Choosing moments to bound the energy of a seven-site cluster with 13 bonds in the Hubbard model

The seven sites have one orbital each, and the 13 bonds are 1–2, 3–4–5–6–7, 1–3, 1–4, 1–5, 1–6, 1–7, 3–7, 4–6 and 5–7. The Hamiltonian is H = −t Σ hᵢⱼ + U Σ nᵢ↑nᵢ↓, where hᵢⱼ = Σσ (c†ᵢσ cⱼσ + h.c.) hops along a bond. Here t = 1 and U = 4, so energies are in units of t.

E₀ is the lowest energy of this finite lattice model with eight electrons. Which of 11 families of constraints raise a lower bound on it most cheaply?

Bounds are rounded outwards (lower ones down, upper ones up), and in the table of candidates, shares between 1.5% and 2% are rounded down. Unless stated otherwise, gaps and percentages come from the printed numbers.

The one-electron levels are −4.126, −0.494, −0.265, 0, 1, 1.695 and 2.189, so eight free electrons close a shell below a gap of 1.000, at a total of −9.77. With the interaction, the best determinant found, with Sᶻ = 1, gives E₀ ≤ −1.2233, and a Lanczos vector of spin 0 over 1225 determinants gives E₀ ≤ −1.7270. Their difference, 0.5037, serves as the correlation energy.

A ground state makes the matrix ⟨A†B⟩ positive semidefinite for A, B in any list of operators, and has ⟨A†(Σnᵢ − 8)⟩ = 0, so the least ⟨H⟩ under these conditions is a lower bound. The first list has 1, cᵢσ, nᵢ, nᵢ↑nᵢ↓, cᵢ↑cᵢ↓, the spins Sᵢ and their adjoints. Averaging over spin rotations and the four permutations of the sites that preserve H leaves 92 unknown moments, and the bound is −5.2466. No state has the optimal moments found. They make site 1 empty, single and double with probabilities p₀ = 0.000, p₁ = 1.000 and p₂ = 0.000, for which Cauchy–Schwarz limits √(⟨h₁₂⟩² + ⟨h₁₃⟩² + ⟨h₁₄⟩² + ⟨h₁₅⟩² + ⟨h₁₆⟩² + ⟨h₁₇⟩²) to √(8p₁)(√p₀ + √p₂) = 0.00, yet they have √(1.636² + 0.769² + 0.530² + 0.292² + 0.292² + 0.530²) = 2.00.

At site 3 the equations of motion are
  [c₃↑, H] = −c₁↑ − c₄↑ − c₇↑ + 4n₃↓c₃↑,
  [n₃↓c₃↑, H] = 4n₃↓c₃↑ − (n₃↓c₁↑ − S⁻₃c₁↓ + c†₁↓c₃↑c₃↓) − (n₃↓c₄↑ − S⁻₃c₄↓ + c†₄↓c₃↑c₃↓) − (n₃↓c₇↑ − S⁻₃c₇↓ + c†₇↓c₃↑c₃↓).
They suggest some of these 11 candidates, each taken together with adjoints, spin-rotated images and i ↔ j:
- Hubbard operators: nᵢ↓cᵢ↑ on the 7 sites
- bond hops: c†ᵢσ cⱼσ′ on the 13 bonds
- bond pairs: cᵢσ cⱼσ′ on the 13 bonds
- spin-dressed electrons: Sᶻᵢcⱼ↑ + S⁻ᵢcⱼ↓ on the 13 bonds
- charge-dressed electrons: nᵢcⱼ↑ on the 13 bonds
- pair-dressed holes: c†ⱼ↓cᵢ↑cᵢ↓ on the 13 bonds
- electron triples: cᵢ↑cᵢ↓cⱼ↑ on the 13 bonds
- distant hops: c†ᵢσ cₖσ′ on the 8 pairs i, k two bonds apart
- distant pairs: cᵢσ cₖσ′ on the 8 pairs i, k two bonds apart
- three-site density matrices: ρ ⪰ 0 on the 24 connected triples
- stationarity conditions: ⟨[H, A†B]⟩ = 0, true of any eigenstate, for A and B of the form cᵢ↑ or nᵢ↓cᵢ↑

Each round tries every candidate left. The table gives the share of the remaining gap that it closes, and in brackets the moments that it adds. Of those that close at least 2% and a third of the round's largest share, the best per added moment is kept. A row ends when its family is kept. We stop after six rounds. Figures for sets whose bounds aren't printed use unrounded values.

candidate | round 1 | round 2 | round 3 | round 4 | round 5 | round 6
Hubbard operators | 67% (34)
bond hops | 56% (163) | 8% (150) | 5% (109) | 2% (78) | 0.4% (60) | <0.1% (60)
bond pairs | 29% (98) | 0% (85) | 0% (67) | 0% (49) | 0.1% (26) | 1% (26)
spin-dressed electrons | 0% (167) | 51% (179)
charge-dressed electrons | 33% (157) | 18% (169) | 16% (236)
pair-dressed holes | 30% (147) | 6% (184) | 13% (241) | 21% (308)
electron triples | 0% (165) | 0% (151) | 0.3% (133) | 1.6% (115) | 1% (25) | 1.9% (25)
distant hops | 9% (96) | 2% (87) | 6% (65) | 3% (51) | 0.2% (51) | 0% (51)
distant pairs | 4% (53) | <0.1% (44) | 7% (44) | 4% (44) | 2% (30) | 1% (30)
three-site density matrices | 56% (720) | 44% (686) | 29% (562) | 24% (449) | 19% (330) | 14% (330)
stationarity conditions | 0% (42) | 3% (31) | 1% (31) | 1% (31) | 10% (0)

round | added | moments | largest block | seconds for the kept set | E₀ ≥ | gap/correlation energy
1 | Hubbard operators | 126 | 10 | 0.05 | −2.8877 | 230%
2 | spin-dressed electrons | 305 | 23 | 0.2 | −2.2972 | 113%
3 | charge-dressed electrons | 541 | 35 | 0.3 | −2.2086 | 96%
4 | pair-dressed holes | 849 | 48 | 0.8 | −2.1073 | 76%
5 | stationarity conditions | 849 | 48 | 0.9 | −2.0678 | 68%
6 | three-site density matrices | 1179 | 48 | 1.8 | −2.0214 | 58%

The spin-dressed electrons work together with the Hubbard operators: they raise the bound by under 0.001 in round 1, but by 0.5905 in round 2. Once the Hubbard operators are in, the gain from bond hops falls from 1.973 to 0.095. Leaving one family out of the final set multiplies its gap by 2.4 (Hubbard operators), 1.71 (spin-dressed electrons), 1.15 (charge-dressed electrons), 1.19 (pair-dressed holes), 1.04 (stationarity conditions) and 1.16 (three-site density matrices).

Here are some uncertified moments of the optima found, beside the symmetry-averaged trial state's. Spin correlations are left out where the energy needn't fix them yet.

moment | round 1 | round 2 | round 6 | trial state
⟨n₁⟩ | 1.101 | 1.078 | 1.075 | 1.079
⟨n₂⟩ | 1.200 | 1.186 | 1.173 | 1.191
⟨n₃⟩ | 1.230 | 1.216 | 1.187 | 1.273
⟨n₄⟩ | 1.112 | 1.136 | 1.166 | 1.303
⟨n₅⟩ | 1.123 | 1.124 | 1.116 | 0.926
⟨n₁↑n₁↓⟩ | 0.181 | 0.189 | 0.189 | 0.194
⟨n₂↑n₂↓⟩ | 0.227 | 0.219 | 0.206 | 0.225
⟨n₃↑n₃↓⟩ | 0.268 | 0.263 | 0.236 | 0.332
⟨n₄↑n₄↓⟩ | 0.154 | 0.188 | 0.218 | 0.334
⟨n₅↑n₅↓⟩ | 0.154 | 0.169 | 0.170 | 0.072
⟨h₁₂⟩ | 1.306 | 1.347 | 1.322 | 1.337
⟨h₁₃⟩ | 0.645 | 0.594 | 0.580 | 0.620
⟨h₁₄⟩ | 0.444 | 0.451 | 0.430 | 0.484
⟨h₁₅⟩ | 0.308 | 0.343 | 0.334 | 0.248
⟨h₃₄⟩ | 0.801 | 0.799 | 0.759 | 0.884
⟨S₁·S₂⟩ | – | −0.419 | −0.427 | −0.421
⟨S₁·S₃⟩ | – | −0.059 | −0.057 | −0.022
⟨S₁·S₄⟩ | – | −0.028 | −0.011 | −0.031
⟨S₁·S₅⟩ | – | −0.011 | −0.007 | −0.007

The mean occupations per one-electron orbital, each rounded on its own, are:

level | round 1 | round 2 | round 6 | trial state
−4.126 | 1.997 | 1.969 | 1.964 | 1.929
−0.494 | 1.859 | 1.721 | 1.711 | 1.619
−0.265 | 1.598 | 1.681 | 1.597 | 1.815
0.000 | 1.381 | 1.407 | 1.442 | 1.841
1.000 | 0.733 | 0.812 | 0.798 | 0.295
1.695 | 0.313 | 0.255 | 0.286 | 0.264
2.189 | 0.119 | 0.156 | 0.201 | 0.237

With the multipliers checked in interval arithmetic, the families kept give −2.0214 ≤ E₀ ≤ −1.7270. For other values of U, here is the bracket with the first list and Hubbard operators, and the share of it that one more family closes.

U | −8 | −2 | 1 | 2 | 8 | 16
E₀ ≤ | −35.348 | −15.212 | −7.390 | −5.264 | 3.172 | 11.668
E₀ ≥ | −36.307 | −15.422 | −7.479 | −5.729 | 1.818 | 10.286
bond hops | 12% | 28% | 47% | 24% | 8% | 8%
bond pairs | 0% | 0% | 0% | 0% | 0% | 0%
spin-dressed electrons | 20% | 48% | 79% | 73% | 61% | 66%
charge-dressed electrons | 65% | 62% | 59% | 28% | 22% | 33%
pair-dressed holes | 27% | 28% | 19% | 16% | 5% | 2%
electron triples | 0% | 0% | 0% | 0% | 0.2% | 7%
distant hops | 0% | 0% | 0% | 3% | 1% | <0.1%
distant pairs | 0% | 0% | 0% | 1% | 0% | 0%
three-site density matrices | 65% | 65% | 42% | 58% | 50% | 60%
stationarity conditions | 2% | 1% | 5% | 4% | 3% | 2%